¹²⁵Sn in the d5/2–g7/2–s1/2–d3/2–h11/2 shell model with a Gaussian force

¹²⁵Sn is modelled as 25 neutrons outside an inert ¹⁰⁰Sn core, in the finite basis of the orbits 1d5/2, 0g7/2, 2s1/2, 1d3/2 and 0h11/2 at ε = 0, 0.2, 2.4, 2.6 and 3 MeV. They interact only through the force v exp(−r₁₂²/b²), for oscillator orbitals of length b, with v = −30 MeV in spin singlets and 6 MeV in triplets. Bound the ground-state energy E, the lowest of 215,897 levels.

Bounds are rounded outwards (lower ones down, upper ones up). Gaps come from the printed numbers, and each set of other percentages is rounded to sum to 100%, counting any unlisted rest.

Some diagonal elements of the interaction V, in MeV:
s1/2–s1/2, J = 0: −1.53
s1/2–d3/2, J = 1, 2: 0.18, −0.53
s1/2–h11/2, J = 5, 6: −0.41, 0.13
d3/2–d3/2, J = 0, 2: −0.85, −0.22
d3/2–h11/2, J = 4…7: 0.17, −0.05, −0.01, −0.53
h11/2–h11/2, J = 0, 2, 4, 6, 8, 10: −1.27, −0.63, −0.30, −0.16, −0.08, −0.04
Between J = 0 pairs in d5/2, g7/2, s1/2, d3/2, h11/2, V ≈ [−1.39, −0.51, −0.60, −1.33, −0.54; −0.51, −1.10, −0.21, −0.35, −1.45; −0.60, −0.21, −1.53, −0.49, −0.26; −1.33, −0.35, −0.49, −0.85, −0.51; −0.54, −1.45, −0.26, −0.51, −1.27].

Average over all determinants of (d5/2)⁶ (g7/2)⁸ (s1/2)² (d3/2)⁴ (h11/2)⁵. Pair counts times means of the unrounded V are 15·(−0.340) for d5/2–d5/2, 48·(−0.161) for d5/2–g7/2, 12·(−0.263) for d5/2–s1/2, 24·(−0.363) for d5/2–d3/2, 30·(−0.127) for d5/2–h11/2, 28·(−0.213) for g7/2–g7/2, 16·(−0.129) for g7/2–s1/2, 32·(−0.137) for g7/2–d3/2, 40·(−0.242) for g7/2–h11/2, 1·(−1.533) for s1/2–s1/2, 8·(−0.263) for s1/2–d3/2, 10·(−0.117) for s1/2–h11/2, 6·(−0.325) for d3/2–d3/2, 20·(−0.149) for d3/2–h11/2 and 10·(−0.173) for h11/2–h11/2. With Σε = 31.8, this centroid gives E ≤ −30.26.

H is the sum over 300 pairs of V + (ε₁ + ε₂)/24, whose lowest eigenvalues are at least −3.674 (J = 0⁺), −2.353 (J = 2⁺), −1.664 (J = 0⁺), −1.556 (J = 4⁺) and −1.171 (J = 9⁻). So E ≥ 300·(−3.674) ≥ −1102.20. By Sasaki's bound one pair state holds at most (25 − 1)/2 = 12 pairs, so filling the multiplets gives E ≥ 12·(−3.674) + 60·(−2.353) + 12·(−1.664) + 108·(−1.556) + 108·(−1.171) ≥ −499.76.

Minimizing ⟨H⟩ over two-body density matrices that obey necessary conditions gives a lower bound. Coupled to good angular momentum, the matrix has 160 entries. D, Q and G require ⟨O†O⟩ ≥ 0 for O = aa, a†a† and a†a, and T1 and T2 require ⟨O†O + OO†⟩ ≥ 0 for a†a†a† and a†a†a, in blocks labelled by the rank and parity of O. Where a row's optimum clearly violates a block not yet imposed, one is named.
conditions | blocks, largest size | E ≥ | gap | violated eigenvalue | time
D | 17, 9 | −1102.03 | 42600% | G(1⁺): −29 | 40 ms
DQ | 34, 9 | −92.10 | 2364% | G(1⁺): −1.8 | 90 ms
DG | 37, 14 | −34.74 | 78% | Q(0⁺): −0.41 | 0.2 s
DQG | 54, 14 | −33.94 | 47% | T2(5/2⁻): −0.31 | 0.2 s
+T1 | 81, 37 | −33.93 | 46% | T2(5/2⁻): −0.093 | 1 s
+T2 | 112, 118 | −33.76 | 39% | – | 19 s
From above, Hartree–Fock (0.4 s) gives −31.01 and diagonalization in the better parity sector (107,600 states, 41 s) gives −32.77. So −33.76 ≤ E ≤ −32.77 MeV, with the lower bound from the +T2 row, whose own certificate isn't printed. Gaps to that upper bound are shares of 2.51 MeV, the trial state's gain below the centroid.

In the trial state, the DQG certificate's squares make up its gap of 1.17 MeV (G 88%, Q 12%). Of its 20 G blocks, these matter most. Listed, from unrounded values, are the lowest eigenvalue at the DQ optimum, the MeV lost if the block is dropped, its squares' value in the trial state, and the main transitions in its leading square.
block | eigenvalue | loss | value | transitions
(1⁺) | −1.81 | 7.0 | 0.28 | 26% d5/2→d5/2, 19% d3/2→d5/2, 15% h11/2→h11/2
(2⁻) | −0.89 | 0.88 | 0.10 | 92% h11/2→g7/2, 8% g7/2→h11/2
(4⁻) | −1.30 | 0.23 | 0.08 | 40% h11/2→d3/2, 32% h11/2→g7/2, 21% h11/2→d5/2
(3⁺) | −1.56 | 0.21 | 0.20 | 24% d5/2→d5/2, 13% h11/2→h11/2, 13% s1/2→d5/2
(3⁻) | −1.06 | 0.11 | 0.03 | 50% h11/2→d5/2, 46% h11/2→g7/2
(5⁺) | −1.08 | 0.051 | 0.16 | 52% h11/2→h11/2, 32% g7/2→g7/2, 6% d3/2→g7/2
(6⁻) | −1.39 | 0.051 | 0.03 | 47% h11/2→d5/2, 19% h11/2→s1/2, 17% h11/2→g7/2
(5⁻) | −1.39 | 0.036 | 0.03 | 45% h11/2→g7/2, 21% h11/2→d3/2, 20% h11/2→s1/2

The orbits' occupations (uncertified), and the number of pairs in the fullest J = 0 state, with I the total spin:
optimum | d5/2 | g7/2 | s1/2 | d3/2 | h11/2 | pairs | ⟨I²⟩
DQ | 4.76 | 6.81 | 1.27 | 2.75 | 9.40 | 21.53 | −638.4
DQG | 5.91 | 7.73 | 1.90 | 3.74 | 5.73 | 2.37 | 0.008
+T1 | 5.91 | 7.73 | 1.90 | 3.73 | 5.73 | 2.36 | 0.01
+T2 | 5.92 | 7.74 | 1.90 | 3.74 | 5.70 | 2.40 | 0.6
Hartree–Fock | 6.00 | 8.00 | 2.00 | 4.00 | 5.00 | 1.00 | 32.4
diagonalization | 5.94 | 7.79 | 1.92 | 3.78 | 5.57 | 1.89 | 35.8

With ⟨H⟩ ≤ −32.76 (just above the upper bound) added, the last rung proves that the lowest state has, on average, 5.38 to 6.00 nucleons in d5/2, 6.96 to 8.00 in g7/2, 0.93 to 2.00 in s1/2, 2.49 to 4.00 in d3/2 and 5.02 to 7.38 in h11/2.